Raising a lower bound a few operators at a time: 8 electrons in 6 orbitals of formaldonitrone

Formaldonitrone (CH₃NO, SMILES C=[NH+][O-]). It lies in the xy plane. Bond lengths in Å: C–N 1.29; N–O 1.24; C–H5 1.07. We keep 8 electrons in 6 localized RHF/def2-SVP orbitals, and freeze the other 16. Filled in the mean field: 1 = σ(C–H5), 2 = πz(C–N), 3 = p(O), 4 = pz(O). Empty: 5 = πz*(C–N–O), 6 = σ*(C–H5).

Let a_p and b_p remove an up and a down electron from orbital p, and E_pq = a_p†a_q + b_p†b_q. Then H = Σ h_pq E_pq + ½ Σ (pq|rs) (E_pq E_rs − δ_qr E_ps) is defined by these rounded integrals, with h_pq = h_qp and (pq|rs) = (qp|rs) = (rs|pq). Any others are set to zero. That can drop small repulsion integrals, apart from their mean field, which we add to h. With that and the rounding, this H is only a model of the active space. Energies are in millihartree.
h11 = −2979, h22 = −2992, h33 = −3410, h44 = −3358, h55 = −2777, h66 = −2071, h13 = 27, h16 = −260, h24 = −182, h25 = 139, h36 = −45, h45 = −193
(11|11) = 711, (11|22) = 373, (11|33) = 187, (11|44) = 212, (11|55) = 381, (11|66) = 647, (22|22) = 509, (22|33) = 300, (22|44) = 324, (22|55) = 482, (22|66) = 370, (33|33) = 753, (33|44) = 630, (33|55) = 362, (33|66) = 192, (44|44) = 647, (44|55) = 387, (44|66) = 215, (55|55) = 494, (55|66) = 378, (66|66) = 644
(12|12) = 17, (14|14) = 4, (15|15) = 23, (16|16) = 152, (24|24) = 24, (25|25) = 139, (26|26) = 11, (34|34) = 32, (35|35) = 6, (45|45) = 92, (56|56) = 16
(11|13) = 7, (11|16) = 9, (11|24) = −43, (11|25) = 92, (11|36) = −12, (11|45) = −77, (22|13) = −3, (22|16) = 74, (22|24) = 13, (22|25) = −50, (22|45) = −67, (33|13) = −6, (33|16) = 26, (33|24) = 38, (33|25) = −62, (33|36) = 26, (33|45) = 145, (44|13) = −5, (44|16) = 32, (44|24) = 37, (44|25) = −59, (44|36) = 20, (44|45) = 140, (55|13) = −3, (55|16) = 81, (55|24) = 11, (55|25) = −37, (55|36) = 3, (55|45) = −37, (66|13) = 6, (66|16) = −4, (66|24) = −40, (66|25) = 88, (66|36) = −12, (66|45) = −73
(12|14) = −8, (12|15) = 19, (12|26) = 11, (12|46) = −5, (12|56) = 14, (13|16) = −5, (14|15) = −10, (14|26) = −5, (14|46) = 3, (14|56) = −7, (15|26) = 13, (15|46) = −6, (15|56) = 17, (16|24) = −12, (16|25) = 30, (16|36) = 4, (16|45) = −20, (24|25) = −54, (24|45) = 11, (25|36) = −4, (25|45) = −14, (26|46) = −5, (26|56) = 13, (34|35) = 13, (36|45) = 9, (46|56) = −6

E₀ is the lowest energy of this finite-basis H for 8 electrons with total spin 0. ⟨H⟩ is linear in the moments γ_pq = ⟨E_pq⟩ and Γ(pq|rs) = ⟨E_pq E_rs⟩ − δ_qr γ_ps, the spin-free one- and two-electron reduced density matrices (RDMs). As H is real, we can take the state to be real, with γ_pq = γ_qp and Γ(pq|rs) = Γ(rs|pq) = Γ(qp|sr). Minimizing ⟨H⟩ over all values of the moments that meet a chosen set of necessary conditions is a semidefinite program, and gives a lower bound (the variational 2-RDM method, or bootstrap).

Our operators are the excitations E_pq, the triplet excitations M_pq = √6 b_p†a_q, the singlet pairs S_pq = b_q a_p + b_p a_q, the triplet pairs T_pq = √6 a_q a_p, the hole pairs S† and T†, and c_p = √2 a_p and c†. The square roots only clear fractions. Averaging a state over all directions of its spin leaves γ and Γ unchanged, so we always do so, for trial states too. Then γ and Γ determine the averages of our operators' products. Normal ordering gives
⟨E_pq†E_rs⟩ = δ_pr γ_qs + Γ(qp|rs)
⟨M_pq†M_rs⟩ = 3δ_pr γ_qs − Γ(qp|rs) − 2Γ(qs|rp)
⟨S_pq†S_rs⟩ = Γ(pr|qs) + Γ(ps|qr)
⟨T_pq†T_rs⟩ = Γ(pr|qs) − Γ(ps|qr)
For holes, add 2δ_pq w_rs + 2δ_rs w_pq − δ_ps w_rq − δ_rq w_ps to each Γ(pq|rs), where w = δ − γ.

The N-representability conditions that we impose are:
- Sum rules, two for the number of electrons and one for the total spin: Σ γ_pp = 8, Σ_r Γ(pq|rr) = 7γ_pq and Σ_r Γ(pr|rq) = −2γ_pq.
- Box bounds: 0 ≤ γ_pp ≤ 2, 0 ≤ Γ(pp|qq) ≤ 4, and any other γ is within ±1 and Γ within ±2.
- ⟨A†A⟩ ≥ 0 for each single operator A above.
- The square O†O has ⟨O†O⟩ ≥ 0 for every real combination O of the operators in a chosen basis, so that their moment matrix ⟨A†B⟩ is positive semidefinite. It has a block for each type of operator, and the constant 1 counts as type E. Complete blocks give the P (S, T), Q (S†, T†) and G (E, M) conditions.

This H is small enough to diagonalize, so we do that first. To make a trial state, we take the main kets of the exact lowest state, and optimize and round their amplitudes. This trial state, which we don't normalize, gives an upper bound. In its kets, pq creates the singlet pair a_p†b_q† + a_q†b_p†, and pp creates a_p†b_p†.
ψ = 200|11 22 33 44⟩ − 36|11 33 44 55⟩ − 21|11 22 33 55⟩ − 17|22 33 44 66⟩ − 13|11 24 33 55⟩ − 4|11 22 33 45⟩ + 4|12 33 44 56⟩ + 3|33 44 55 66⟩ − 2|14 22 33 56⟩ − 2|22 33 44 55⟩ + 2|22 33 55 66⟩ − |11 22 36 44⟩ − |11 22 36 45⟩ + |11 25 36 44⟩ + |16 22 33 45⟩ + |16 22 33 55⟩ + |24 33 55 66⟩
Its energy is U ≈ −14960.381, and its correlation energy, counted from its first ket, is 52. The orbitals hold 1.98, 1.93, 2.00, 1.97, 0.10 and 0.02 electrons. By the gap we mean U minus the lower bound, and by a gain or loss a rise or fall of the lower bound. We also solve with complete blocks beforehand, and use that bound and E₀ to judge our progress and decide when to stop.

We start with the operators that come nearest to annihilating ψ, those whose ⟨A†A⟩ in ψ is under 0.1 times its average over all states with this number and spin:
Block E: E12, E13, E14, E15, E16, E26, E31, E32, E34, E35, E36, E41, E42, E43, E45, E46, E55, E56, E66
Block M: all but M21, M23, M24, M25, M51, M52, M53, M54, M61, M62, M63, M64 and M65
Block S: S16, S25, S26, S36, S45, S46, S56, S66
Block S†: all but S22†, S26†, S46†, S55†, S56† and S66†
Block T: T16, T25, T26, T36, T45, T46, T56
Block T†: all but T15†, T26†, T46† and T56†
Block c: c5, c6
Block c†: c1†, c3†, c4†
The bound is then −16824.

At each step we look for single operators or small groups that would rule out the current minimizer, and shortlist them, mainly by cheap estimates that use ψ. We try each candidate by solving again, and keep the one that raises the bound most per operator. Those that we show or work through are picked afterwards: the winner, and a sample that favours large gains and violations. Choices are made before rounding, and ties or very near ties are broken arbitrarily. Gains, losses and computed bounds follow from the rounded gaps, so a very small gain or loss shows as zero. Moments, matrix entries, weights and other diagnostics are each rounded from unrounded values, so they can disagree in the last digits, or show as zero when small. Numbers are computed in floating point unless they are called proved. Proved bounds are rounded outwards, and the windows between them come from the printed numbers, as do percentages. By the minimizer we mean the optimal moments, taken near their analytic centre if they aren't unique.

The dual solution is a certificate: it writes ⟨H⟩ as the bound plus nonnegative terms, such as weighted squares. A term's slack is its value in ψ, so the slacks add up to the gap and show where the bound, or ψ, falls short. In a tight certificate, an operator's square can therefore have a large weight only if the operator nearly annihilates ψ. A certificate's split into squares isn't unique, so squares that we quote in different places can come from different splits.

Step 1. The gap is 1864. We try 31 candidates, and show 9.
Terms with most slack, taking at most one from each block: 152(2 + Γ(16|16)) has 278; 139(2 + Γ(25|25)) has 231.
(a) The minimizer has Γ(12|12) = −2 (0.00 in ψ; coefficient 17 in ⟨H⟩, counting every term with this moment) and Γ(26|26) = −2 (0.00 in ψ; coefficient 11 in ⟨H⟩). For A = S11†, B = S22†, C = S55† and D = S66†,
⟨A†A⟩ = 4 − 4γ11 + 2Γ(11|11) = 0
⟨A†B⟩ = 2Γ(12|12) = −4, ⟨B†B⟩ = 4 − 4γ22 + 2Γ(22|22) = 0
⟨A†C⟩ = 2Γ(15|15) = −4, ⟨B†C⟩ = 2Γ(25|25) = −4, ⟨C†C⟩ = 4 − 4γ55 + 2Γ(55|55) = 4
⟨A†D⟩ = 2Γ(16|16) = −4, ⟨B†D⟩ = 2Γ(26|26) = −4, ⟨C†D⟩ = 2Γ(56|56) = −4, ⟨D†D⟩ = 4 − 4γ66 + 2Γ(66|66) = 4
So O = A + B + 0.8C + 0.8D has ⟨O†O⟩ = −34, against 3.4 in ψ.
Adding S22†, S55† and S66† would constrain Γ(16|16), Γ(25|25), Γ(24|25), Γ(45|45) and 10 more, whose box-bound terms have slack 278 + 231 + 217 + 166 + 335 = 1227. They gain 1251, and separately they gain 350, 309 and 329.
(b) The minimizer has Γ(16|25) = −2 (−0.04 in ψ; coefficient 60 in ⟨H⟩), Γ(25|25) = −2 (−0.34 in ψ; coefficient 139 in ⟨H⟩), Γ(16|52) = −2 (0.01 in ψ; coefficient 60 in ⟨H⟩), γ11 = 2, γ22 = 2, γ55 = 0, Γ(16|61) = 0 and Γ(25|52) = 0. For O = E25 + 0.7 E52 + 0.7 E61,
⟨O†O⟩ = [γ55 + Γ(25|52)] + 0.49[γ22 + Γ(25|52)] + 0.49[γ11 + Γ(16|61)] + 1.4Γ(25|25) + 1.4Γ(16|25) + 0.98Γ(16|52) = 0.00 + 0.98 + 0.98 − 2.80 − 2.80 − 1.96 = −5.60, against 1.5 in ψ.
Adding E25, E52 and E61 would constrain Γ(16|16), Γ(25|25), Γ(24|25), Γ(16|52) and 8 more, whose box-bound terms have slack 278 + 231 + 217 + 121 + 397 = 1244. They gain 1221, and separately they gain 404, 214 and 417.
Gains from other candidates: E25 → 404; M21 → 270; M25 → 352; M51 → 289; S11 → 284; S12 → 105; S66† → 329.
We keep S22†, S55† and S66†. To see why S11† and S66† go together, note that S11†|22 33 44 66⟩ = S66†|11 22 33 44⟩. These kets have amplitudes −17 and 200 in ψ, so they cancel in S11† + 0.085 S66†. Its square averages to 0.00041 in ψ, against 0.029 for S11† alone. The new certificate has S66† in the square of S11† + 0.19 S66† − 0.15 S45† + 0.11 S55† + …, with weight 201, and its cross terms with S66† supply all of the coefficient 152 of Γ(16|16) in ⟨H⟩.

Step 2. The gap is 613. We try 29 candidates, and show 8.
(a) The minimizer has Γ(16|42) = 2 (0.00 in ψ; coefficient −24 in ⟨H⟩) and Γ(12|46) = 2 (0.00 in ψ; coefficient −10 in ⟨H⟩). For A = S14† and B = S26†,
⟨A†A⟩ = 2 − γ11 − γ44 + Γ(11|44) + Γ(14|41) = 0.00
⟨A†B⟩ = Γ(12|46) + Γ(16|42) = 4, ⟨B†B⟩ = 2 − γ22 − γ66 + Γ(22|66) + Γ(26|62) = 0.05
So O = A − B has ⟨O†O⟩ = −8.0, against 0.07 in ψ.
Adding S26† would constrain Γ(16|52), Γ(12|56), Γ(16|42), Γ(12|46) and Γ(25|63), whose box-bound terms have slack 121 + 55 + 48 + 20 + 16 = 260. It gains 152.
(b) The minimizer has Γ(16|42) = 2 (0.00 in ψ; coefficient −24 in ⟨H⟩), Γ(12|46) = 2 (0.00 in ψ; coefficient −10 in ⟨H⟩), γ11 = 1.98, γ66 = 0.03, Γ(11|22) = 3.85, Γ(12|21) = −1.93, Γ(44|66) = 0.04 and Γ(46|64) = −0.02. For O = M21 + M46,
⟨O†O⟩ = [3γ11 − 2Γ(11|22) − Γ(12|21)] + [3γ66 − 2Γ(44|66) − Γ(46|64)] − 2[Γ(12|46) + 2Γ(16|42)] = 0.17 + 0.03 − 12.00 = −11.80, against 0.2 in ψ.
Adding M21 would constrain Γ(16|52), Γ(12|56), Γ(16|42) and Γ(12|46), whose box-bound terms have slack 121 + 55 + 48 + 20 = 244. It gains 236.
(c) The minimizer has Γ(15|26) = −2 (−0.04 in ψ; coefficient 26 in ⟨H⟩), γ22 = 1.94, γ55 = 0.08, Γ(15|51) = −0.08 and Γ(26|62) = −0.02. For O = E15 + 0.6 E62,
⟨O†O⟩ = [γ55 + Γ(15|51)] + 0.36[γ22 + Γ(26|62)] + 1.2Γ(15|26) = 0.00 + 0.69 − 2.40 = −1.71, against 0.64 in ψ.
Adding E62 would constrain Γ(15|26), whose box-bound term has slack 51. It gains 54.
Gains from other candidates: E21 → 77; E25 → 134; E54 → 109; M51 → 232; M65 → 195.
We keep M21, which moves an electron from σ(C–H5) to πz(C–N) and flips its spin. The new certificate has M21 in the square of M12 − 0.75 M21 + 0.51 M56 − 0.33 M15 + …, with weight 39, and its cross terms with M21 supply all of the coefficient 60 of Γ(16|52) in ⟨H⟩.

Step 3. The gap is 377. We try 30 candidates.
The off-diagonal moments that lower the minimizer's energy most, relative to ψ, are Γ(16|25) = −2 (−0.04 in ψ; coefficient 60 in ⟨H⟩), Γ(16|45) = 2 (0.04 in ψ; coefficient −40 in ⟨H⟩) and Γ(16|52) = −1.02 (0.01 in ψ; coefficient 60 in ⟨H⟩).
As a check, we then solve for each operator not yet in block E, with these gains: the constant → 1; E11 → 1; E21 → 9; E22 → 1; E23 → 1; E24 → 4; E25 → 20; E33 → 1; E44 → 1; E51 → 72; E52 → 124; E53 → 0; E54 → 110; E61 → 76; E62 → 52; E63 → 32; E64 → 28; E65 → 20.
And for each not yet in block M: M23 → 8; M24 → 5; M25 → 5; M51 → 232; M52 → 72; M53 → 24; M54 → 34; M61 → 37; M62 → 163; M63 → 1; M64 → 101; M65 → 25.
And for each not yet in block S: S11 → 2; S12 → 98; S13 → 1; S14 → 49; S15 → 4; S22 → 4; S23 → 1; S24 → 1; S33 → 0; S34 → 0; S35 → 0; S44 → 1; S55 → 17.
The best of these is also the best of our candidates. We keep M51, which moves an electron from σ(C–H5) to πz*(C–N–O) and flips its spin. The new certificate has M51 in the square of M26 − 0.67 M46 + 0.41 M12 − 0.22 M51 + …, with weight 70, and its cross terms with M51 supply all of the coefficient 60 of Γ(16|25) in ⟨H⟩.

Step 4. The gap is 145.2. We try 29 candidates, and show 8.
(a) The minimizer has Γ(12|46) = −2 (0.00 in ψ; coefficient −10 in ⟨H⟩), γ11 = 1.96, γ22 = 1.93, Γ(11|66) = 0.08, Γ(16|42) = 1.00, Γ(16|61) = −0.05, Γ(22|44) = 3.78 and Γ(24|42) = −1.87. For O = M42 − 0.4 M61,
⟨O†O⟩ = [3γ22 − 2Γ(22|44) − Γ(24|42)] + 0.16[3γ11 − 2Γ(11|66) − Γ(16|61)] + 0.8[2Γ(12|46) + Γ(16|42)] = 0.10 + 0.92 − 2.40 = −1.38, against 1.0 in ψ.
Adding M61 would constrain Γ(15|46) and Γ(12|46), whose box-bound terms have slack 16 + 4 = 20. It gains 18.2.
(b) The minimizer has Γ(36|45) = −2 (−0.02 in ψ; coefficient 18 in ⟨H⟩), γ44 = 1.95, γ66 = 0.07, Γ(36|63) = −0.07 and Γ(45|54) = −0.05. For O = E36 + 0.6 E54,
⟨O†O⟩ = [γ66 + Γ(36|63)] + 0.36[γ44 + Γ(45|54)] + 1.2Γ(36|45) = 0.00 + 0.68 − 2.40 = −1.72, against 0.66 in ψ.
Adding E54 would constrain Γ(36|45), whose box-bound term has slack 36. It gains 54.4.
(c) The minimizer has Γ(25|63) = 2 (0.00 in ψ; coefficient −8 in ⟨H⟩), γ33 = 2.00, Γ(22|33) = 3.85, Γ(23|32) = −1.93, Γ(23|65) = 0, Γ(55|66) = 0.09 and Γ(56|65) = 0.00. For O = M23 + M56,
⟨O†O⟩ = [3γ33 − 2Γ(22|33) − Γ(23|32)] + [3γ66 − 2Γ(55|66) − Γ(56|65)] − 2[Γ(23|65) + 2Γ(25|63)] = 0.23 + 0.03 − 8.00 = −7.74, against 0.27 in ψ.
Adding M23 would constrain Γ(25|63), whose box-bound term has slack 16. It gains 8.1.
Gains from other candidates: E21 → 8.0; E25, E52 and E54 → 105.9; E62 → 8.0; M65 → 16.1; T14 → 17.3.
We keep E54, which moves an electron from pz(O) to πz*(C–N–O). The new certificate has E54 in the square of E36 − 0.89 E16 + 0.38 E45 + 0.15 E54 + …, with weight 62, and its cross terms with E54 supply all of the coefficient 18 of Γ(36|45) in ⟨H⟩.

Step 5. The gap is 90.8. We try 26 candidates, and show 9.
Slack in each block or other part of the certificate, leaving out any that rounds to zero: box bounds 48, E 5, M 20, S 2, S† 16.
(a) The minimizer has Γ(25|36) = 2 (0.02 in ψ; coefficient −8 in ⟨H⟩), γ22 = 1.93, γ66 = 0.07, Γ(25|52) = −0.05 and Γ(36|63) = −0.06. For O = E36 − 0.6 E52,
⟨O†O⟩ = [γ66 + Γ(36|63)] + 0.36[γ22 + Γ(25|52)] − 1.2Γ(25|36) = 0.01 + 0.68 − 2.40 = −1.71, against 0.66 in ψ.
Adding E52 would constrain Γ(25|36), whose box-bound term has slack 16. It gains 27.3.
(b) The minimizer has Γ(12|56) = 2 (−0.02 in ψ; coefficient 28 in ⟨H⟩), Γ(11|55) = 0.13, Γ(15|51) = −0.06, Γ(16|52) = −1.03, Γ(22|66) = 0.04 and Γ(26|62) = −0.02. For O = S15 − S26,
⟨O†O⟩ = [Γ(11|55) + Γ(15|51)] + [Γ(22|66) + Γ(26|62)] − 2[Γ(12|56) + Γ(16|52)] = 0.07 + 0.02 − 1.94 = −1.85, against 0.14 in ψ.
Adding S15 would constrain Γ(12|56), whose box-bound term has slack 4. It gains 3.8.
Gains from other candidates: E25 → 20.3; E51 → 7.9; M23 → 8.3; M65 → 15.6; S26† → 8.0; T12 → 7.1; T56† → 7.9.
We keep E52, which moves an electron from πz(C–N) to πz*(C–N–O). The new certificate has E52 in the square of E16 − E36 − 0.88 E45 + 0.11 E52 + …, with weight 36, and its cross terms with E52 supply all of the coefficient −8 of Γ(25|36) in ⟨H⟩.

In tables, O combines the new operators, and perhaps some already in the basis, so that its square has a negative average at the minimizer.

Step 6. The gap is 63.5. We try 24 candidates, and show 8.
Slack by part: box bounds 24, E 4, M 18, S 2, S† 16.
Terms with most slack: 8.0(2 − Γ(25|63)) has 16; the square of S11† + 0.35 S16† + 0.2 S66† − 0.18 S24† + … with weight 157 has 14; the square of M26 − 0.49 M15 + 0.47 M12 − 0.43 M46 + … with weight 75 has 12.
Off the diagonal, the energy is lowered most by Γ(16|52) = −1.03 (0.01 in ψ; coefficient 60 in ⟨H⟩), Γ(33|45) = −0.16 (−0.07 in ψ; coefficient 290 in ⟨H⟩), Γ(16|42) = 0.99 (0.00 in ψ; coefficient −24 in ⟨H⟩) and Γ(56|56) = −1.34 (0.00 in ψ; coefficient 16 in ⟨H⟩).
add | O | ⟨O†O⟩ | in ψ | gain
E21 | E21 + E46 | −3.9 | 0.07 | 8.1
E25 | E25 − E36 | −3.9 | 0.08 | 24.2
M23 | M23 + M56 | −7.8 | 0.27 | 8.3
M24 | M16 − M24 | −5.8 | 0.23 | 6.0
M61 | M42 − 0.4 M61 | −1.4 | 1.0 | 5.0
M65 | M56 − M65 | −7.9 | 0.35 | 16.2
S15 | S15 − S26 | −1.9 | 0.14 | 3.8
T15 | T15 − T26 | −5.8 | 0.42 | 3.9
We keep E25, which moves an electron from πz*(C–N–O) to πz(C–N). Note that E25|11 33 44 55⟩ = E52|11 22 33 44⟩. These kets have amplitudes −36 and 200 in ψ, so they cancel in E25 + 0.18 E52. Its square averages to 0.0090 in ψ, against 0.070 for E25 alone. The new certificate has E25 in the square of E25 + 0.24 E42 − 0.22 E55 + 0.17 E52 − 0.024 E36 + …, with weight 166, and its cross terms with E25 supply all of the coefficient −8 of Γ(25|63) in ⟨H⟩.

If a square averages to −v at the minimizer, forcing it up to zero should raise the bound by about kv²/2, where k is its stiffness. A new operator often gains more than that, since it allows other squares too. One extra solve gives the stiffness of every square: 1/k = gᵀ(∇²Φ)⁻¹g, where g is the gradient of that average with respect to the independent moments, and Φ = −μ Σ log det is the interior-point solver's barrier, summed over the blocks and scalar inequalities, at the central path's point with μ = gap/200. These estimates can be a poor guide, so we leave them out at steps where box bounds account for much of the gap, and out of a step's table, or its set of worked examples, if that has an estimate far above the gap.

Step 7. The gap is 39.3. We try 24 candidates, and show 10.
Terms with most slack: the square of S11† + 0.19 S66† − 0.18 S45† + 0.15 S22† + … with weight 188 has 13; the square of M26 − 0.6 M15 − 0.46 M46 + 0.4 M12 + … with weight 76 has 11; 2.0(2 + Γ(12|46)) has 4.0.
(a) The minimizer has Γ(12|46) = −2 (0.00 in ψ; coefficient −10 in ⟨H⟩) and Γ(16|42) = 0.99 (0.00 in ψ; coefficient −24 in ⟨H⟩). For A = T14† and B = T26†,
⟨A†A⟩ = 6 − 3γ11 − 3γ44 + Γ(11|44) − Γ(14|41) = 0.02
⟨A†B⟩ = Γ(12|46) − Γ(16|42) = −2.99, ⟨B†B⟩ = 6 − 3γ22 − 3γ66 + Γ(22|66) − Γ(26|62) = 0.12
So O = A + B has ⟨O†O⟩ = −5.8, against 0.21 in ψ.
Adding T26† would give the enlarged matrix the lowest eigenvalue −2.9, whose eigenvector's square has stiffness 8.8, which suggests a gain of 37. It gains 4.1.
(b) The minimizer has Γ(56|56) = −1.43 (0.00 in ψ; coefficient 16 in ⟨H⟩), γ55 = 0.10, γ66 = 0.04, Γ(55|66) = 0.07 and Γ(56|65) = −0.02. For O = M56 − M65,
⟨O†O⟩ = [3γ66 − 2Γ(55|66) − Γ(56|65)] + [3γ55 − 2Γ(55|66) − Γ(56|65)] + 6Γ(56|56) = 0.00 + 0.18 − 8.58 = −8.40, against 0.35 in ψ.
Adding M65 would give eigenvalue −4.2 and stiffness 1.6, so we expect 14. It gains 9.5.
Gains from other candidates: E21 → 4.0; E24 → 4.0; E62 → 1.8; E65 → 9.4; M61 → 4.7; S55 → 9.2; S26† → 4.2; T14 → 3.3.
We keep M65, which moves an electron from πz*(C–N–O) to σ*(C–H5) and flips its spin.

Step 8. The gap is 29.81. We try 24 candidates, and show 10.
Slack by part: box bounds 4.0, E 4.1, M 13.7, S 2.1, S† 5.7, T† 0.2.
add | lowest eigenvector of the enlarged matrix | eigenvalue −v | eigenvector's square in ψ | k | kv²/2 | gain
E24 | 0.7 E16 − 0.7 E24 + 0.06 E55 − 0.04 E54 + … | −0.95 | 0.042 | 98 | 44 | 3.95
E51 | 0.9 E26 + 0.3 E51 + 0.2 E56 − 0.2 E46 + … | −0.15 | 0.13 | 30 | 0.34 | 3.07
E61 | 0.9 E42 − 0.4 E61 − 0.2 E16 + 0.1 E45 + … | −0.43 | 0.30 | 190 | 18 | 6.92
E64 | 0.8 E12 + 0.5 E64 − 0.06 E15 + … | −1.3 | 0.57 | 32 | 27 | 3.97
M24 | 0.7 M16 − 0.7 M24 − 0.04 M42 + … | −2.9 | 0.11 | 12 | 50 | 4.46
M52 | 0.9 M16 − 0.3 M55 − 0.2 M52 + 0.2 M66 + … | −0.19 | 0.22 | 21 | 0.38 | 1.12
M61 | 0.9 M42 − 0.4 M61 + 0.2 M16 − 0.09 M45 + … | −1.3 | 0.93 | 21 | 18 | 5.80
S14 | 0.9 S26 + 0.4 S14 − 0.2 S56 − 0.06 S46 | −0.43 | 0.32 | 180 | 17 | 3.58
S26† | 0.7 S14† + 0.7 S26† + 0.03 S15† + … | −1.0 | 0.03 | 100 | 50 | 4.53
T26† | 0.7 T14† + 0.7 T26† + … | −2.9 | 0.10 | 12 | 50 | 4.19
We keep E61, which moves an electron from σ(C–H5) to σ*(C–H5). Note that E16|22 33 44 66⟩ = E61|11 22 33 44⟩. These kets have amplitudes −17 and 200 in ψ, so they cancel in E16 + 0.085 E61. Its square averages to 0.0016 in ψ, against 0.016 for E16 alone. The new certificate has E61 in the square of E16 − 0.22 E66 + 0.14 E61 − 0.09 E45 + …, with weight 262, and its cross terms with E61 supply 74 of the coefficient 152 of Γ(16|16) in ⟨H⟩.

Step 9. The gap is 22.89. We try 30 candidates, and show 8.
Terms with most slack: the square of M26 − 0.46 M46 − 0.16 M21 − 0.15 M51 + … with weight 84 has 8; the square of E16 − 0.6 E25 − 0.33 E42 − 0.31 E66 + … with weight 140 has 3.2; the square of S11† + 0.29 S22† − 0.22 S16† − 0.16 S24† + … with weight 122 has 1.9.
(a) The minimizer has Γ(15|26) = −0.70 (−0.04 in ψ; coefficient 26 in ⟨H⟩), γ22 = 1.92, γ66 = 0.048, Γ(11|66) = 0.02, Γ(16|25) = −0.01, Γ(16|61) = −0.01, Γ(22|55) = 0.08 and Γ(25|52) = −0.03. For O = M16 − 0.2 M52,
⟨O†O⟩ = [3γ66 − 2Γ(11|66) − Γ(16|61)] + 0.04[3γ22 − 2Γ(22|55) − Γ(25|52)] + 0.4[2Γ(15|26) + Γ(16|25)] = 0.11 + 0.23 − 0.56 = −0.22, against 0.23 in ψ.
Adding M52 would give eigenvalue −0.27 and stiffness 29, so we expect 1.1. It gains 3.81.
(b) The minimizer has Γ(11|22) = 3.81, Γ(12|21) = −1.91, Γ(55|66) = 0.08 and Γ(56|65) = −0.03. For O = S56 + 0.3 S12,
⟨O†O⟩ = [Γ(55|66) + Γ(56|65)] + 0.09[Γ(11|22) + Γ(12|21)] + 0.6[Γ(15|26) + Γ(16|25)] = 0.05 + 0.17 − 0.43 = −0.21, against 0.13 in ψ.
Adding S12 would give eigenvalue −0.18 and stiffness 210, so we expect 3.4. It gains 5.51.
(c) The minimizer has Γ(15|26) = −0.70 (−0.04 in ψ; coefficient 26 in ⟨H⟩). For A = S12† and B = S56†,
⟨A†A⟩ = 2 − γ11 − γ22 + Γ(11|22) + Γ(12|21) = 0.02
⟨A†B⟩ = Γ(15|26) + Γ(16|25) = −0.70, ⟨B†B⟩ = 2 − γ55 − γ66 + Γ(55|66) + Γ(56|65) = 1.89
So O = A + 0.3B has ⟨O†O⟩ = −0.23, against 0.13 in ψ.
Adding S56† would give eigenvalue −0.27 and stiffness 4.1, so we expect 0.15. It gains 12.71.
Gains from other candidates: E21 → 0.07; E51 → 9.40; M62 → 1.32; S26† → 0.46; T26†, T46† and T56† → 1.17.
We keep S56†, which puts a singlet pair into πz*(C–N–O) and σ*(C–H5).

Step 10. The gap is 10.18. We try 25 candidates, and show 8.
Terms with most slack: the square of M56 − 0.31 M21 − 0.23 M41 + 0.18 M46 + … with weight 52 has 2.7; the square of S11† + 0.37 S22† − 0.23 S24† − 0.14 S45† + … with weight 131 has 1.2.
add | eigenvector | −v | in ψ | k | kv²/2 | gain
E21 | 0.7 E46 + 0.6 E21 + 0.3 E56 + 0.1 E41 + … | −0.11 | 0.018 | 19 | 0.11 | 0.63
E33 | 0.8 E45 + 0.6 E36 + 0.1 E25 + 0.04 E33 + … | −0.0033 | 0.0042 | 7200 | 0.04 | 0.14
E51 | 0.5 E46 − 0.5 E56 − 0.5 E26 − 0.06 E51 + … | −0.0067 | 0.0079 | 15000 | 0.34 | 0.46
E65 | 0.8 E12 + 0.5 E65 − 0.3 E32 − 0.2 E14 + … | −0.027 | 0.017 | 270 | 0.10 | 0.39
M24 | 0.6 M16 − 0.6 M24 − 0.3 M42 + 0.2 M22 + … | −0.11 | 0.034 | 4.8 | 0.03 | 0.37
M54 | 0.6 M36 + 0.5 M55 − 0.4 M45 + 0.08 M54 + … | −0.0091 | 0.0074 | 1400 | 0.06 | 0.17
S11 | 0.9 S66 − 0.4 S16 + 0.3 S25 + 0.1 S11 + … | −0.023 | 0.0044 | 2400 | 0.63 | 0.84
S26† | 0.6 S14† + 0.6 S26† + 0.5 S15† + 0.1 S12† + … | −0.052 | 0.020 | 93 | 0.13 | 0.96
We keep S26†, which puts a singlet pair into πz(C–N) and σ*(C–H5).

Step 11. The gap is 9.22. We try 30 candidates, and show 8.
(a) The minimizer has Γ(12|26) = 0.018 (0.002 in ψ; coefficient 22 in ⟨H⟩) and γ24 = 0.0395 (0.0361 in ψ; coefficient −364 in ⟨H⟩). For A = M22, B = M24 and C = M16,
⟨A†A⟩ = 3γ22 − 3Γ(22|22) = 0.0304
⟨A†B⟩ = 3γ24 − 3Γ(22|24) = 0.0708, ⟨B†B⟩ = 3γ44 − 2Γ(22|44) − Γ(24|42) = 0.189
⟨A†C⟩ = −2Γ(12|26) − Γ(16|22) = −0.021, ⟨B†C⟩ = −2Γ(12|46) − Γ(16|42) = 0.019, ⟨C†C⟩ = 3γ66 − 2Γ(11|66) − Γ(16|61) = 0.083
So O = A − 0.4B + 0.3C has ⟨O†O⟩ = −0.0057, against 0.010 in ψ.
Adding M24 would give eigenvalue −0.017 and stiffness 130, so we expect 0.02. It gains 0.47.
(b) The minimizer has Γ(16|16) = −0.226 (−0.17 in ψ; coefficient 152 in ⟨H⟩), Γ(11|11) = 1.97 and Γ(66|66) = 0.017. For O = S66 + 0.1 S11,
⟨O†O⟩ = 2Γ(66|66) + 0.02Γ(11|11) + 0.4Γ(16|16) = 0.0340 + 0.0394 − 0.0904 = −0.0170, against 0.0009 in ψ.
Adding S11 would give eigenvalue −0.025 and stiffness 2200, so we expect 0.69. It gains 0.93.
(c) The minimizer has Γ(15|56) = −0.017 (0.001 in ψ; coefficient 34 in ⟨H⟩) and Γ(16|16) = −0.23 (−0.17 in ψ; coefficient 152 in ⟨H⟩). For A = M16, B = M55 and C = M61,
⟨A†A⟩ = 3γ66 − 2Γ(11|66) − Γ(16|61) = 0.083
⟨A†B⟩ = −2Γ(15|56) − Γ(16|55) = 0.036, ⟨B†B⟩ = 3γ55 − 3Γ(55|55) = 0.038
⟨A†C⟩ = −3Γ(16|16) = 0.68, ⟨B†C⟩ = −2Γ(15|56) − Γ(16|55) = 0.04, ⟨C†C⟩ = 3γ11 − 2Γ(11|66) − Γ(16|61) = 5.91
So O = A − 0.6B − 0.1C has ⟨O†O⟩ = −0.019, against 0.0064 in ψ.
Adding M61 would give eigenvalue −0.022 and stiffness 1700, so we expect 0.41. It gains 0.38.
Gains from other candidates: the constant → 0.16; E11 → 0.17; E11 and E22 → 1.82; E11 and E44 → 1.62; T46† → 0.37.
We keep S11, which takes a singlet pair from σ(C–H5). Note that S66|22 33 44 66⟩ = S11|11 22 33 44⟩. These kets have amplitudes −17 and 200 in ψ, so they cancel in S66 + 0.085 S11. Its square averages to 0.00004 in ψ, against 0.029 for S66 alone. The new certificate has S11 in the square of S66 − 0.65 S16 + 0.12 S25 + 0.1 S11 + …, with weight 58, and its cross terms with S11 supply 23 of the coefficient 152 of Γ(16|16) in ⟨H⟩.

Step 12. The gap is 8.29. We try 30 candidates, and show 7.
(a) The minimizer has γ11 = 1.975 (1.983 in ψ) and Γ(12|41) = −0.0397 (−0.0368 in ψ; coefficient −16 in ⟨H⟩). For A = M11, B = M42 and C = M24,
⟨A†A⟩ = 3γ11 − 3Γ(11|11) = 0.005
⟨A†B⟩ = −Γ(11|24) − 2Γ(12|41) = 0.0088, ⟨B†B⟩ = 3γ22 − 2Γ(22|44) − Γ(24|42) = 0.088
⟨A†C⟩ = −Γ(11|24) − 2Γ(12|41) = 0.009, ⟨B†C⟩ = −3Γ(24|24) = −0.123, ⟨C†C⟩ = 3γ44 − 2Γ(22|44) − Γ(24|42) = 0.190
So O = A − 0.8B − 0.5C has ⟨O†O⟩ = −0.013, against 0.0038 in ψ.
Adding M24 would give eigenvalue −0.014 and stiffness 1300, so we expect 0.13. It gains 0.60.
(b) The minimizer has Γ(36|63) = −0.023 (−0.016 in ψ; coefficient 0 in ⟨H⟩) and Γ(11|36) = −0.005 (−0.018 in ψ; coefficient −24 in ⟨H⟩). For A = E36, B = E11, C = E44 and D = E54,
⟨A†A⟩ = γ66 + Γ(36|63) = 0.0037
⟨A†B⟩ = Γ(11|36) = −0.0047, ⟨B†B⟩ = γ11 + Γ(11|11) = 3.948
⟨A†C⟩ = Γ(36|44) = −0.0252, ⟨B†C⟩ = Γ(11|44) = 3.888, ⟨C†C⟩ = γ44 + Γ(44|44) = 3.911
⟨A†D⟩ = Γ(36|45) = −0.081, ⟨B†D⟩ = Γ(11|45) = −0.12, ⟨C†D⟩ = Γ(44|45) = −0.07, ⟨D†D⟩ = γ44 + Γ(45|54) = 1.89
So O = A − 0.2B + 0.2C + 0.04D has ⟨O†O⟩ = −0.0038, against 0.0055 in ψ.
Adding E11 and E44 would give eigenvalue −0.012 and stiffness 10000, so we expect 0.72. They gain 1.91, and separately they gain 0.23 and 0.22.
Gains from other candidates: E11 and E22 → 1.61; M25 → 0.52; M52, M54 and M61 → 1.74; M61 → 0.36; T46† → 0.39.
We keep E11 and E44. The sum E11 + E66 counts the electrons in σ(C–H5) and σ*(C–H5) together, and that number fluctuates much less than its parts: its variance is 0.00061 in ψ, against 0.031 for E11 alone. The new certificate has E11 in the square of E25 + 0.61 E16 + 0.44 E66 + 0.37 E11 + 0.22 E52 + …, with weight 120, and its cross terms with E11 supply 107 of the coefficient 184 of Γ(11|25) in ⟨H⟩.

Step 13. The gap is 6.38. We try 30 candidates, and show 8.
Slack by part: E 1.7, M 1.5, S 0.2, S† 2.4, T† 0.6.
Terms with most slack: the square of S12† + 0.71 S15† − 0.51 S14† − 0.12 S34† + … with weight 76 has 1.0; the square of M56 − 0.36 M26 − 0.34 M41 + 0.26 M32 + … with weight 17 has 0.8; the square of E56 + 0.36 E26 − 0.32 E41 + 0.17 E15 + … with weight 41 has 0.6.
Off the diagonal, the energy is lowered most by Γ(16|16) = −0.199 (−0.168 in ψ; coefficient 152 in ⟨H⟩), Γ(33|45) = −0.078 (−0.067 in ψ; coefficient 290 in ⟨H⟩) and Γ(16|22) = −0.022 (−0.003 in ψ; coefficient 148 in ⟨H⟩).
add | eigenvector | −v | in ψ | k | kv²/2 | gain
1 | 0.4 E25 + 0.4 E66 + 0.4 E11 − 0.6 + … | −0.0020 | 0.00064 | 300000 | 0.60 | 0.85
E22 | 0.5 E66 + 0.5 E25 + 0.4 E11 − 0.2 E22 + … | −0.0042 | 0.00059 | 48000 | 0.42 | 0.76
M24 | 0.5 M42 + 0.5 M24 − 0.4 M16 − 0.3 M11 + … | −0.018 | 0.0086 | 1.0 | <0.01 | 0.17
M62 | 0.7 M56 + 0.6 M46 − 0.3 M15 + 0.03 M62 + … | −0.0026 | 0.027 | 6200 | 0.02 | 0.04
S55 | S66 + 0.1 S55 + 0.1 S11 + 0.08 S25 + … | −0.0029 | 0.0044 | 4900 | 0.02 | 0.07
S46† | 0.6 S15† + 0.5 S46† + 0.4 S12† + 0.3 S26† + … | −0.0080 | 0.0070 | 5000 | 0.16 | 0.27
T46† | 0.8 T35† − 0.6 T34† + 0.2 T46† + 0.1 T23† + … | −0.0026 | 0.0019 | 8700 | 0.03 | 0.07
T56† | T34† − 0.05 T23† − 0.03 T56† + … | −0.0043 | 0.0030 | 15000 | 0.14 | 0.36
We keep the constant.

Step 14. The gap is 5.53. We try 30 candidates, and show 8.
(a) The minimizer has Γ(16|16) = −0.196 (−0.168 in ψ; coefficient 152 in ⟨H⟩) and Γ(15|26) = −0.10 (−0.04 in ψ; coefficient 26 in ⟨H⟩). For A = M16, B = M61, C = M52 and D = M54,
⟨A†A⟩ = 3γ66 − 2Γ(11|66) − Γ(16|61) = 0.060
⟨A†B⟩ = −3Γ(16|16) = 0.589, ⟨B†B⟩ = 3γ11 − 2Γ(11|66) − Γ(16|61) = 5.93
⟨A†C⟩ = −2Γ(15|26) − Γ(16|25) = 0.26, ⟨B†C⟩ = −2Γ(12|56) − Γ(16|52) = 0.04, ⟨C†C⟩ = 3γ22 − 2Γ(22|55) − Γ(25|52) = 5.68
⟨A†D⟩ = −2Γ(15|46) − Γ(16|45) = −0.15, ⟨B†D⟩ = −2Γ(14|56) − Γ(16|54) = −0.01, ⟨C†D⟩ = 3γ24 − 2Γ(24|55) − Γ(25|54) = 0.00, ⟨D†D⟩ = 3γ44 − 2Γ(44|55) − Γ(45|54) = 5.68
So O = A − 0.1B − 0.05C + 0.03D has ⟨O†O⟩ = −0.014, against 0.0091 in ψ.
Adding M52, M54 and M61 would give eigenvalue −0.050 and stiffness 500, so we expect 0.63. They gain 1.06, and separately they gain 0.07, 0.07 and 0.03.
(b) The minimizer has Γ(56|65) = −0.018 (0.001 in ψ; coefficient 16 in ⟨H⟩), γ11 = 1.979, γ66 = 0.022, Γ(12|21) = −1.917 and Γ(12|56) = −0.028. For O = E56 + 0.4 E21,
⟨O†O⟩ = [γ66 + Γ(56|65)] + 0.16[γ11 + Γ(12|21)] + 0.8Γ(12|56) = 0.0040 + 0.0099 − 0.0224 = −0.0085, against 0.011 in ψ.
Adding E21 would give eigenvalue −0.013 and stiffness 1500, so we expect 0.13. It gains 0.27.
(c) The minimizer has Γ(35|46) = 0.08 (0.01 in ψ; coefficient 0 in ⟨H⟩). For A = T34† and B = T56†,
⟨A†A⟩ = 6 − 3γ33 − 3γ44 + Γ(33|44) − Γ(34|43) = 0.0001
⟨A†B⟩ = Γ(35|46) − Γ(36|45) = 0.151, ⟨B†B⟩ = 6 − 3γ55 − 3γ66 + Γ(55|66) − Γ(56|65) = 5.67
So O = A − 0.03B has ⟨O†O⟩ = −0.0039, against 0.0035 in ψ.
Adding T56† would give eigenvalue −0.0039 and stiffness 18000, so we expect 0.14. It gains 0.32.
Gains from other candidates: E65 → 0.02; M24 → 0.15; M25, M52 and M61 → 0.94; M52 and M61 → 0.71; S22 and S55 → 0.26.
We keep M52, M54 and M61. Note that M16|22 33 44 66⟩ = −M61|11 22 33 44⟩. These kets have amplitudes −17 and 200 in ψ, so they cancel in M16 − 0.085 M61. Its square averages to 0.0029 in ψ, against 0.046 for M16 alone. The new certificate has M61 in the square of M16 + 0.23 M11 + 0.22 M36 − 0.1 M61 + …, with weight 78, and its cross terms with M61 supply 45 of the coefficient 152 of Γ(16|16) in ⟨H⟩.

Steps 15 to 21, showing only what we keep:
step | gap | add | O | ⟨O†O⟩ | in ψ | gain
15 | 4.47 | E21 | E56 + 0.6 E21 | −0.019 | 0.016 | 0.57
16 | 3.90 | S55 | S66 + 0.3 S55 + 0.1 S11 | −0.016 | 0.018 | 0.26
17 | 3.64 | T56† | T34† − 0.02 T56† | −0.0031 | 0.0013 | 0.26
18 | 3.38 | M25 | M16 + M25 − 0.2 M52 + 0.1 M54 − 0.1 M61 | −0.039 | 0.0045 | 0.20
19 | 3.18 | M24 | M11 + 0.6 M22 − 0.6 M24 − 0.6 M42 | −0.011 | 0.0021 | 0.17
20 | 3.01 | S22 | S66 + 0.3 S55 + 0.1 S11 + 0.07 S22 | −0.0089 | 0.0085 | 0.15
21 | 2.855 | E65 | E56 − 0.9 E12 + 0.6 E21 + 0.5 E14 − 0.4 E65 | −0.0092 | 0.026 | 0.280

With 26 operators added, the bound is −14962.956 and the gap is 2.575. We stop here to keep the program small.

To judge what completing one block would gain, we can add up kv²/2 over the negative eigenvectors that it would have at the last minimizer:
block | lowest eigenvalue | Σ kv²/2 | gain
E | −0.0065 | 0.12 | 0.245
M | −0.0010 | 0.015 | 0.051
S | −0.018 | 0.21 | 0.241
S† | −0.0017 | 0.033 | 0.061
T | 0.0008 | 0 | 0.000
T† | −0.0019 | 0.023 | 0.103
Completing every block, which gives all of P, Q and G, would leave a gap of 1.974. Adding the T1 and T2 conditions as well, ⟨O†O + OO†⟩ ≥ 0 for every cubic O, would leave 0.294.

To see which of the first 18 choices still matter, we take each out of the final basis in turn:
operators | gain when added | loss if removed now
S22†, S55†, S66† | 1251 | 42.3
M21 | 236 | 0.039
M51 | 232 | 0.000
E54 | 54.4 | 5.28
E52 | 27.3 | 10.07
E25 | 24.2 | 2.01
M65 | 9.5 | 0.000
E61 | 6.92 | 5.44
S56† | 12.71 | 0.347
S26† | 0.96 | 0.003
S11 | 0.93 | 0.65
E11, E44 | 1.91 | 1.85
1 | 0.85 | 0.72
M52, M54, M61 | 1.06 | 1.82
E21 | 0.57 | 0.217
S55 | 0.26 | 0.56
T56† | 0.26 | 0.259
M25 | 0.20 | 0.242

The sum-of-squares certificate for the conditions that we chose, rounded to rational numbers and verified in exact arithmetic, proves E₀ ≥ −14962.957. These are some of its main squares:
weight | operator | slack
290 | E16 − 0.26 E36 − 0.17 E66 + 0.48 + … | 0.12
168 | E66 + E11 + 0.56 E25 − 1.95 + … | 0.14
105 | S44† + 0.58 S45† + 0.24 S25† + 0.11 S55† + … | 0.02
51 | S22† − 0.4 S45† + 0.19 S55† − 0.16 S13† + … | 0.01
39 | M25 − 0.48 M66 + 0.3 M44 + 0.25 M31 + … | 0.08
33 | M44 + 0.87 M42 − 0.81 M45 + 0.68 M22 + … | 0.05
Since E16 puts an electron into the nearly full σ(C–H5), it nearly annihilates ψ, and its square averages to only 0.016 there.

With the trial state, we have proved −14962.957 ≤ E₀ ≤ −14960.381, a window of 2.576, or 5.0% of ψ's correlation energy. Our earlier diagonalization gave E₀ ≈ −14960.667, so the lower bound is off by 2.290 and the upper by 0.286.